The one-dimensional soft-Coulomb model of H₂

Two electrons on a continuous line repel by w(r) = 1/√(r² + 2.25), in atomic units. Fixed nuclei of charges 1 and 1 at x = −0.5 and 0.5 attract each with v(x) = −1/√((x + 0.5)² + 2.25) − 1/√((x − 0.5)² + 2.25). E is the lowest singlet, and E′ the lowest triplet. Nuclear repulsion is not included.

Bounds, including those on v and orbital energies, are rounded outwards (lower ones down, upper ones up). Gaps come from the printed numbers.

Cutting the line at ±15 with Neumann conditions can only lower E, and v ≥ −0.133 outside. With one or two electrons out there, their repulsion dropped and the rest bounded as below, the energy is at least −1.012 − 0.133 = −1.145 or −2 × 0.133 = −0.266. So a lower bound for |x| < 15 holds on the whole line, up to −1.145.

At the nuclei, v(0.5) = −1/√3.25 − 2/3 = −1.221. Inside the cuts, orbitals 1 to 7 have energies of at least −1.012, −0.610, −0.389, −0.267, −0.194, −0.154, −0.120. Dropping w gives E ≥ −2 × 1.012 = −2.024.

A preliminary trial state gives E ≤ −1.52. Bazley's inequality w ≥ P[P(w + c)⁻¹P]⁻¹P − c holds for any projection P and shift c > 0. If P keeps the orbital products with energy under the cutoff −1.52 + c, all others stay at or above −1.52, and a finite matrix gives the bound. For the orbitals (1,1) alone, ⟨w⟩ ≈ 0.522 would become 1/1.433 − 0.2 ≈ 0.498 at c = 0.2. The cutoff −1.32 keeps (1,1), (1,2) and (1,3), where 1/(w + 0.2) ≈ [[1.433, 0, −0.178], [0, 1.558, 0], [−0.178, 0, 2.105]]. From unrounded entries and orbital energies, H becomes [[−1.518, 0, 0.060], [0, −1.179, 0], [0.060, 0, −1.120]], which gives −1.527. The best trial state's main configurations in the first eight orbitals have these uncertified weights.
orbitals | energy | in that matrix's lowest state | in the best trial state (hard-wall orbitals)
(1,1) | −2 × 1.012 = −2.024 | 0.9789 | 0.9618
(1,3) | −1.012 − 0.389 = −1.401 | 0.0211 | 0.0234
(2,2) | −2 × 0.610 = −1.220 | left out | 0.0114
(1,5) | −1.012 − 0.194 = −1.206 | left out | 0.0012
(1,7) | −1.012 − 0.120 = −1.132 | left out | 0.0005
(2,4) | −0.610 − 0.267 = −0.877 | left out | 0.0005
all others | – | under 0.0005 | 0.0012

Rayleigh–Ritz with walls at ±15 gives upper bounds, and gaps are relative to w's effect, 0.502.
c | cutoff | Neumann states | lower | upper | gap | time
0.2 | −1.32 | 3 | −1.527 | −1.510 | 3.4% | 60 ms
0.5 | −1.02 | 9 | −1.5231 | −1.5202 | 0.58% | 60 ms
1 | −0.52 | 27 | −1.52231 | −1.52152 | 0.16% | 70 ms
2 | 0.48 | 105 | −1.52212 | −1.52199 | 0.026% | 0.098 s
5 | 3.48 | 330 | −1.5220807 | −1.5220762 | 0.00090% | 0.26 s
So −1.5220807 ≤ E ≤ −1.5220762. Removing one electron leaves H₂⁺ in [−1.01132, −1.01131], costing 0.5107562 to 0.5107707.

The same method encloses the other state.
state | bound without w (inside the cuts) | main orbitals and weight | lower | upper | minus E
lowest triplet | −1.622 | (1,2), 95% | −1.2937639 | −1.2937601 | [0.2283123, 0.2283206]

Moving the two nuclei gives:
distance | nuclear repulsion | that plus E | E′ − E
0.5 | w(0.5) = 0.6325 | [−0.92239, −0.92238] | [0.24926, 0.24928]
1 | w(1) = 0.554700196 | [−0.9673806, −0.9673760] | [0.2283123, 0.2283206]
1.5 | w(1.5) = 0.4714 | [−1.00229, −1.00228] | [0.19739, 0.19741]
2.5 | w(2.5) = 0.3430 | [−1.01452, −1.01451] | [0.12419, 0.12421]
The total falls at each step outwards.